A one-dimensional cluster ABCD with contact forces

The real line holds one particle A of mass 1, one particle B of mass 2, one particle C of mass 3 and one particle D of mass 2. H = Σpᵢ²/2mᵢ + Σgᵢⱼδ(xᵢ − xⱼ) over six pairs (ħ = 1), where g(AB) = −1, g(AC) = −2, g(AD) = −4, g(BC) = −3, g(BD) = −1 and g(CD) = 1. Is ABCD stable, and where is the bottom E of its spectrum?

Decimal bounds, including those on the margin of stability, are rounded outwards (lower ones down, upper ones up). Percentages come from the printed bounds.

A pair of reduced mass μ has the cusp exp(−κ|x|), with κ = −μg: κ(AB) = 1 × 2/3 = 2/3, κ(AC) = 2 × 3/4 = 3/2, κ(AD) = 4 × 2/3 = 8/3, κ(BC) = 3 × 6/5 = 18/5, κ(BD) = 1 × 1 = 1 and κ(CD) = −1 × 6/5 = −6/5. So AB is bound at −½ × 2/3 × 1 = −1/3, AC is bound at −½ × 3/2 × 2 = −3/2, AD is bound at −½ × 8/3 × 4 = −16/3, BC is bound at −½ × 18/5 × 3 = −27/5 and BD is bound at −½ × 1 × 1 = −1/2.

Hall–Post: the internal kinetic energy is the sum of the pairs' relative ones with weights (mᵢ + mⱼ)/8, and each weight divides that pair's energy. Dropping the CD repulsion leaves E ≥ −(1/3)/(3/8) − (3/2)/(1/2) − (16/3)/(3/8) − (27/5)/(5/8) − (1/2)/(1/2) = −6244/225 ≥ −27.7512.

Barta: E is at least the least Hψ/ψ of any positive ψ. The product ψ of the six cusps cancels every δ, and decays in each gap at the rate a = Σκ of the pairs spanning it. With vᵢ = −∂ᵢ ln ψ/mᵢ, the twelve orderings up to reflection have
ordering | a | v | Hψ/ψ = −Σ½mv² | probability, rounded to sum to 1
ABCD | 29/6, 263/30, 37/15 | −29/6, −59/30, 21/10, 37/30 | −5329/225 | 0.0441
ABDC | 29/6, 263/30, 39/10 | −29/6, −59/30, 73/30, 13/10 | −5401/225 | 0.0279
ACBD | 29/6, 86/15, 37/15 | −29/6, −3/10, 49/30, 37/30 | −3601/225 | 0.0674
ACDB | 29/6, 86/15, 79/15 | −29/6, −3/10, 7/30, 79/30 | −4231/225 | 0.0316
ADBC | 29/6, 59/30, 39/10 | −29/6, 43/30, −29/30, 13/10 | −3871/225 | 0.1243
ADCB | 29/6, 59/30, 79/15 | −29/6, 43/30, −11/10, 79/30 | −5059/225 | 0.0920
BACD | 79/15, 263/30, 37/15 | −79/30, −7/2, 21/10, 37/30 | −4769/225 | 0.0405
BADC | 79/15, 263/30, 39/10 | −79/30, −7/2, 73/30, 13/10 | −4841/225 | 0.0256
BCAD | 79/15, 59/30, 37/15 | −79/30, 11/10, −1/2, 37/30 | −2339/225 | 0.1804
BDAC | 79/15, 86/15, 39/10 | −79/30, −7/30, 11/6, 13/10 | −2521/225 | 0.0391
CABD | 39/10, 86/15, 37/15 | −13/10, −11/6, 49/30, 37/30 | −1891/225 | 0.0835
CBAD | 39/10, 59/30, 37/15 | −13/10, 29/30, −1/2, 37/30 | −1151/225 | 0.2436
The least value, in ABDC, proves E ≥ −5401/225 ≥ −24.0045. The probabilities go as 1/Πa, and averaging with their unrounded values gives E ≤ −13.2645.

The v need not be a gradient. Squaring ∂ᵢ + mᵢvᵢ proves E ≥ −max Σ½mv² whenever the separation speeds of two neighbours, before and after their exchange, add up to at least −2g: 2 for AB, 4 for AC, 8 for AD, 6 for BC, 2 for BD and −2 for CD. The optimum rounds to this, with v reversed and negated in mirror images.
ordering | v | Σ½mv²
ABCD | −3.89, −1.55, 1.74, 0.89 | 15.30205
ABDC | −3.87, −1.5, 2.07, 0.92 | 15.29295
ACBD | −4.15, −0.83, 1.88, 1.45 | 15.2815
ACDB | −4.4, −0.05, −0.07, 2.36 | 15.25825
ADBC | −4.27, 0.51, −1.06, 1.79 | 15.3063
ADCB | −3.96, 1.08, −0.9, 2.25 | 15.2847
BACD | −2.38, −2.72, 1.82, 0.99 | 15.3123
BADC | −2.33, −2.7, 2.17, 1 | 15.2828
BCAD | −2.85, 0.23, −0.31, 2.65 | 15.2724
BDAC | −2.71, −1.01, 2.12, 1.77 | 15.31075
CABD | −2.11, −1.43, 1.79, 2.09 | 15.2728
CBAD | −2.17, 0.75, −0.47, 2.75 | 15.2988
In ADCB, for instance, AD has 5.04 + 2.96 = 8 with DACB, DC has −1.98 − 0.02 = −2 with ACDB and CB has 3.15 + 2.85 = 6 with ADBC. Hence E ≥ −15.3123.

For an upper bound, let the rate in a gap depend freely on the two groups that it separates: a = 4.4 for A–BCD, 5.2 for B–ACD, 5 for C–ABD, 3.7 for D–ABC, 8.3 for AB–CD, 6.6 for AC–BD and 3.2 for AD–BC.
ordering | probability, rounded to sum to 1 | v | Σ½mv² | contacts Σga
ABCD | 0.0645 | −4.4, −1.95, 23/15, 1.85 | 20.43 | −4.4 − 24.9 + 3.7 = −25.6
ABDC | 0.0477 | −4.4, −1.95, 1.65, 5/3 | 20.37 | −4.4 − 8.3 + 5 = −7.7
ACBD | 0.0811 | −4.4, −11/15, 1.45, 1.85 | 16.01 | −8.8 − 19.8 − 3.7 = −32.3
ACDB | 0.0577 | −4.4, −11/15, 0.7, 2.6 | 17.74 | −8.8 + 6.6 − 5.2 = −7.4
ADBC | 0.1238 | −4.4, 0.6, −0.9, 5/3 | 15.02 | −17.6 − 3.2 − 15 = −35.8
ADCB | 0.1191 | −4.4, 0.6, −2/3, 2.6 | 17.47 | −17.6 + 3.2 − 15.6 = −30
BACD | 0.0546 | −2.6, −3.1, 23/15, 1.85 | 18.51 | −5.2 − 16.6 + 3.7 = −18.1
BADC | 0.0404 | −2.6, −3.1, 1.65, 5/3 | 18.45 | −5.2 − 33.2 + 5 = −33.4
BCAD | 0.1416 | −2.6, 2/3, −0.5, 1.85 | 10.97 | −15.6 − 6.4 − 14.8 = −36.8
BDAC | 0.0508 | −2.6, −0.7, 1.6, 5/3 | 12.70 | −5.2 − 26.4 − 10 = −41.6
CABD | 0.0714 | −5/3, −1.6, 1.45, 1.85 | 10.97 | −10 − 6.6 − 3.7 = −20.3
CBAD | 0.1473 | −5/3, 0.9, −0.5, 1.85 | 8.524 | −15 − 3.2 − 14.8 = −33
The unrounded entries give E ≤ −14.4949, and sums of 3, 8 and 24 such functions give −14.6412, −14.7208 and −14.7493 (1.3 s).

Against E ≤ −14.7493, relative gaps are 88% for Hall–Post, 63% for Barta and 3.7% for the unrounded v, whose bound is −15.2900 (30 ms). Dropping the CD repulsion lowers that to −16.813. Uncertified, the optimum's multipliers (and the trial state) give probability 0.109 (0.134) to BCAD, 0.095 (0.125) to CBAD and 0.122 (0.123) to ADBC, the trial state's three likeliest orderings, while ⟨δ⟩ is 2.09 (1.99) for AB, 2.37 (2.19) for AC, 2.91 (2.83) for AD, 3.80 (3.79) for BC, 1.85 (1.93) for BD and 1.13 (1.52) for CD.

The same bound on the fragments gives thresholds of −161/15 for AD + BC, at least −8.3929 for D + ABC, at least −7.0587 for C + ABD, at least −6.9709 for B + ACD, at least −5.5262 for A + BCD, −2 for AC + BD and −1/3 for AB + CD. So ABCD is stable, by at least 4.0159 and at most 4.5567, against AD + BC.